Casimir inequalities for a spin-½ Heisenberg strip with two sites, one triangle and one square per cell

Each cell n ∈ ℤ has spins aₙ and bₙ of length ½ (ħ = 1), and

H = Σₙ [aₙ·bₙ + aₙ·aₙ₊₁ + 2 aₙ·aₙ₊₂ + bₙ·bₙ₊₂].

Bound the ground-state energy per cell, e, in exact rationals by adding angular momenta.

Bounds and percentage ranges are rounded outwards (lower ends down, upper ends up), but a fraction's decimal after ≈ is rounded to the nearest. The gap and percentages come from the printed bounds.

Averaged over n, let x = ⟨aₙ·bₙ⟩, y = ⟨aₙ·aₙ₊₁⟩, z = ⟨aₙ·aₙ₊₂⟩ and u = ⟨bₙ·bₙ₊₂⟩, so that e = x + y + 2z + u. A block here is two groups of spins, with one coupling inside each and one between them. The pairs in a group of total length A add up to [A(A + 1) − Σs(s + 1)]/2, and groups of lengths A ≥ B have a scalar product in [−B(A + 1), AB]. A block's lowest level is a linear inequality on the means, and a linear program combines these.

Single bonds give x ≥ −3/4, y ≥ −3/4, z ≥ −3/4 and u ≥ −3/4, so e ≥ −3/4 − 3/4 − 3/2 − 3/4 = −15/4 = −3.75.

Blocks of three spins:
- b₃·(b₁ + a₃) ≥ −½×(1 + 1), so x + u ≥ −1 (the last optimum had −3/2).
- (a₁ + a₂ + a₃)² ≥ 3/4 (spin ½ or more) puts its three pairs' sum at or above (3/4 − 3×3/4)/2, so 2y + z ≥ −3/4 (was −9/4).
- a₃·(a₁ + a₅) ≥ −½×(1 + 1), so z ≥ −1/2 (was −3/4).
Then e = (x + u) + (1/2)(2y + z) + (3/2)z ≥ −1 − 3/8 − 3/4 = −17/8 = −2.125. An optimal point is x = −1/2, y = −1/8, z = −1/2, u = −1/2.

Blocks of four spins:
- a₃·(a₁ + b₃ + a₅) ≥ −½×(3/2 + 1), so x + 2z ≥ −5/4 (was −3/2).
- b₃·(b₁ + a₃ + b₅) ≥ −½×(3/2 + 1), so x + 2u ≥ −5/4 (was −3/2).
Then e = (1/2)(x + 2z) + (1/2)(x + 2u) + (1/2)(2y + z) + (1/2)z ≥ −5/8 − 5/8 − 3/8 − 1/4 = −15/8 = −1.875. An optimal point is x = −1/4, y = −1/8, z = −1/2, u = −1/2. Such blocks of five or six gain nothing in x, y, z and u alone.

Bring in the uncoupled p = ⟨aₙ·aₙ₊₃⟩ and q = ⟨aₙ·aₙ₊₄⟩, which must cancel in the end:
- With a₁ + a₂ + a₄ + a₅ of length 0, 1 or 2, 4 a₃·(a₁ + a₂ + a₄ + a₅) + a₁·a₂ + a₁·a₄ + a₁·a₅ + a₂·a₄ + a₂·a₅ + a₄·a₅ is at least 0 − 3/2 = −3/2, −4 − 1/2 = −9/2 or −6 + 3/2 = −9/2, so 10y + 9z + 2p + q ≥ −9/2.
- With a₁ + a₂ of length 0 or 1, −2 a₅·(a₁ + a₂) + a₁·a₂ is at least 0 − 3/4 = −3/4 or −1 + 1/4 = −3/4, so y − 2p − 2q ≥ −3/4.
- (a₁ + a₃ + a₅)² ≥ 3/4 (spin ½ or more) puts its three pairs' sum at or above (3/4 − 3×3/4)/2, so 2z + q ≥ −3/4.
Then e = (1/2)(x + 2z) + (1/2)(x + 2u) + (1/11)(10y + 9z + 2p + q) + (1/11)(y − 2p − 2q) + (1/11)(2z + q) ≥ −5/8 − 5/8 − 9/22 − 3/44 − 3/44 = −79/44 ≈ −1.7955. An optimal point is x = −59/132, y = −19/132, z = −53/132, u = −53/132, p = 1/4, q = 7/132.

All two-group blocks of up to six among nine consecutive spins (ordered a₁, b₁, a₂, …), with 13 unknowns, give e ≥ −43/24 ≈ −1.7917 from 7 inequalities, a separate certificate that is not printed. The uncoupled p and q were picked with hindsight, by trying subsets of the means in this program's certificate.

From above, take products of blocks in which two groups at full length are coupled to their least total spin. The projection theorem gives the moments, and a bond between blocks has their product. Periods of 1, 2, 3 and 4 cells were searched.
- Single spins, repeated every four cells: point a₁, b₂, b₃, a₄ up and b₁, a₂, a₃, b₄ down. Then x = −1/4, y = (−2×1/4 + 2×1/4)/4 = 0, z = −1/4 and u = −1/4, so e ≤ −1.
- Pairs, repeated every four cells: couple a₁ with a₃ to a singlet, so that ⟨a₁·a₃⟩ = −3/4; likewise b₁ with b₃; likewise a₂ with a₄; likewise b₂ with b₄. Then x = 0, y = 0, z = (−2×3/4 + 2×0)/4 = −3/8 and u = (−2×3/4 + 2×0)/4 = −3/8, so e ≤ −9/8 = −1.125.
- Up to four spins, repeated every four cells: couple a₁ + b₃ (spin 1) with b₁ + a₃ (spin 1) to a singlet, so that, for example, ⟨a₁·b₁⟩ = −1/2; likewise a₂ + b₄ with b₂ + a₄. Then x = −1/2, y = 0, z = (−2×1/2 + 2×0)/4 = −1/4 and u = (−2×1/2 + 2×0)/4 = −1/4, so e ≤ −5/4 = −1.25.

Numerically, weighted clusters of 13 spins certify e ≥ −1.661 (3 s for the best cluster tried), and a matrix-product state of bond dimension 32 certifies e ≤ −1.530 (1 s). The gap between the rational bounds −43/24 (from all two-group blocks) and −5/4 is 0.542, about 35% of |e| ≈ 1.530. By the numerical bounds, the rational lower bound's own error is 24 to 49% of that gap.

The matrix-product state has x = −0.366, y = −0.028, z = −0.378, u = −0.381, p = 0.035 and q = 0.147 (uncertified). Its excess over −79/44, which includes its own error, is the sum of each inequality's slack times its multiplier:

inequality | slack | multiplier | product
x + 2z ≥ −5/4 | 0.128 | 1/2 | 0.064
x + 2u ≥ −5/4 | 0.122 | 1/2 | 0.061
10y + 9z + 2p + q ≥ −9/2 | 1.035 | 1/11 | 0.094
y − 2p − 2q ≥ −3/4 | 0.358 | 1/11 | 0.033
2z + q ≥ −3/4 | 0.141 | 1/11 | 0.013

These products, from the rounded means, add up to 0.265.

With coupling J on the x, y and u bonds, e = Jx + Jy + 2z + Ju. Keep to coupled pairs. Other blocks then matter too:
- a₁·(b₁ + a₂) ≥ −½×(1 + 1), so x + y ≥ −1.

J | optimal x, y, z, u | e ≥
0 to 4/3 | −1/4, −1/8, −1/2, −1/2 | −1 − (7/8)J
4/3 to 8 | −3/4, −1/4, −1/4, −1/4 | −1/2 − (5/4)J